Pairing of 19 active spin-½ atoms in shells of an isotropic three-dimensional trap: quasi-spin bounds

The model keeps six levels at ε = 0, 1, 2, 3, 4, 5 (in model units), with room for 1, 3, 6, 10, 15, 21 time-reversed pairs. Of the 19 spin-½ atoms, one in level 3 stays unpaired (seniority 1), and its fixed energy 2 is left out. With p_j pairs in level j, and S₊ = Σ S_j₊ creating a pair in any state,
H = 2 p₂ + 4 p₃ + 6 p₄ + 8 p₅ + 10 p₆ − G S₊S₋, G = 0.25.
Bound the lowest energy E in this sector.

After allowing for any numerical error, bounds are rounded outwards (lower ones down, upper ones up), and the terms that go into them to the safe side. Gaps come from the printed numbers, unless stated otherwise.

Blocking leaves Ω = 1, 3, 5, 10, 15, 21 places for 9 pairs. The levels are quasi-spins 1/2, 3/2, 5/2, 5, 15/2, 21/2, with S_j₊S_j₋ = p_j(Ω_j − p_j + 1). The Fermi sea p = (1, 3, 5, 0, 0, 0) gives E ≤ 26 − 0.25·(1·1 + 3·1 + 5·1) = 23.75. The total quasi-spin is ≤ 55/2, so its Casimir gives S₊S₋ ≤ 9·47 = 423 and E ≥ 26 − 0.25·423 = −79.75. The state φ that attains 423 fills each level to 9/55, and has energy (9/55)·416 − 105.75 ≤ −37.6.

Cooper pairs as bosons. Since p_j ≥ S_j₊S_j₋/Ω_j, Cauchy–Schwarz shows that each pair has at least the energy z, for any z < 0 with G Σ Ω_j/(2ε_j − z) ≤ 1. At z = −6.79 that sum is 0.25·(1/6.79 + 3/8.79 + 5/10.79 + 10/12.79 + 15/14.79 + 21/16.79) < 1, so E ≥ 9·(−6.79) ≥ −61.2.

Cauchy–Schwarz. With weights w = 0.05, 0.08, 0.11, 0.2, 0.25, 0.31 of sum 1, S₊S₋ ≤ Σ S_j₊S_j₋/w_j, so H ≥ Σ f_j(p_j) with convex f_j:
f₁ = −(0.25/0.05) p(2 − p), increments −5.0
f₂ = 2 p − (0.25/0.08) p(4 − p), increments −7.4, −1.1, 5.1
f₃ = 4 p − (0.25/0.11) p(6 − p), increments −7.4, −2.8, 1.7, 6.3, 10.8
f₄ = 6 p − (0.25/0.2) p(11 − p), increments −6.5, −4.0, −1.5, 1.0, …, 16.0
f₅ = 8 p − (0.25/0.25) p(16 − p), increments −7.0, −5.0, −3.0, −1.0, …, 21.0
f₆ = 10 p − (0.25/0.31) p(22 − p), increments −6.9, −5.3, −3.7, −2.1, …, 25.3
The 9 smallest increments end at −4.0 (next: −3.7) and give p = (1, 1, 1, 2, 2, 2), so E ≥ −5 − 7.38 − 7.37 − 10.5 − 12 − 12.26 ≥ −54.6.

Two-level pieces. Write H as a sum of five pieces, each with one step of the spectrum and a share of G, so that E is at least the sum of their minima. With q pairs above level k, a piece is tridiagonal in q, for two quasi-spins that Perron–Frobenius makes maximal.
k | piece | quasi-spins | q | lowest ≥
1 | 2 q − 0.02 S₊S₋ | 1/2, 27 | 8 to 9 | 8.33
2 | 2 q − 0.05 S₊S₋ | 2, 51/2 | 5 to 9 | −5.60
3 | 2 q − 0.0625 S₊S₋ | 9/2, 23 | 0 to 9 | −12.97
4 | 2 q − 0.065 S₊S₋ | 19/2, 18 | 0 to 9 | −17.83
5 | 2 q − 0.0525 S₊S₋ | 17, 21/2 | 0 to 9 | −17.48
Piece 1 has diagonal (8.46, 9.72) and off-diagonal −0.02·(√414). Shifted by −8.33, its pivots are 0.130, 0.12 > 0.
Piece 2 has diagonal (−1.95, −2.1, −2.05, −1.8, −1.35) and off-diagonal −0.05·(√1104, √1890, √2112, √1548). Shifted by 5.60, its pivots are 3.65, 2.74, 1.83, 0.912, 0.0044 > 0.
Summing all five, E ≥ −45.55.

Barta. No off-diagonal element of H is positive, so E is at least the least local energy Hψ/ψ of any ψ > 0. With the amplitude Π x_j^p_j on each placement of the 9 pairs, Hψ/ψ = Σ 2ε_j p_j − G[9 + (Σ p_j/x_j)(Σ (Ω_j − p_j) x_j)]. For x = 1, 0.8324, 0.693, 0.5778, 0.4995, 0.4398, the five lowest of the 964 fillings p and the highest are
(0, 0, 0, 0, 0, 9): 90 − 0.25·(9 + 20.46385·25.5103) ≥ −42.76
(1, 3, 0, 5, 0, 0): 36 − 0.25·(9 + 13.258·23.0823) ≥ −42.76
(0, 0, 0, 9, 0, 0): 54 − 0.25·(9 + 15.577·24.2683) ≥ −42.76
(1, 0, 0, 8, 0, 0): 48 − 0.25·(9 + 14.846·23.8461) ≥ −42.76
(1, 3, 5, 0, 0, 0): 26 − 0.25·(9 + 11.82·22.5063) ≥ −42.76
(0, 3, 1, 0, 0, 5): 60 − 0.25·(9 + 16.416·24.0793) ≥ −41.08
So E ≥ −42.76.

The projected BCS state (S₁₊ + 0.82 S₂₊ + 0.69 S₃₊ + 0.58 S₄₊ + 0.5 S₅₊ + 0.44 S₆₊)⁹|blocked⟩/9! has a squared norm of about 110280, the t⁹ coefficient of (1 + t) (1 + 0.6724 t)³ (1 + 0.4761 t)⁵ (1 + 0.3364 t)¹⁰ (1 + 0.25 t)¹⁵ (1 + 0.1936 t)²¹. It has ⟨p⟩ ≈ 0.411, 0.949, 1.22, 1.85, 2.16, 2.41 and, from unrounded values, Σ 2ε_j⟨p_j⟩ ≤ 59.2386 and ⟨S₊S₋⟩ ≥ 404.4221, so E ≤ 59.2386 − 0.25·404.4221 ≤ −41.866. Barta's least and greatest local energies Hψ/ψ for a converged ψ > 0 (964 components, 50 ms) give −41.869 ≤ E ≤ −41.868, with ⟨p⟩ ≈ 0.409, 0.953, 1.21, 1.86, 2.17, 2.39. That upper bound is a gain of 65.618 on the sea, of which this projected state misses 0.0030%.

The column G = 0.25 gives the gap from each lower bound above to −41.868, as a share of that gain. The other two use their own gains, and retuned, unrounded bounds.
method | G = 0.0625 | G = 0.25 | G = 1 | time
Casimir | 1030% | 58% | 11% | <1 ms
bosons | 232% | 29% | 6.1% | 0.1 s
Cauchy–Schwarz | 178% | 19% | 9.7% | 0.1 s
two-level pieces | 211% | 5.6% | 0.22% | 80 ms
Barta | 104% | 1.4% | 0.045% | 50 ms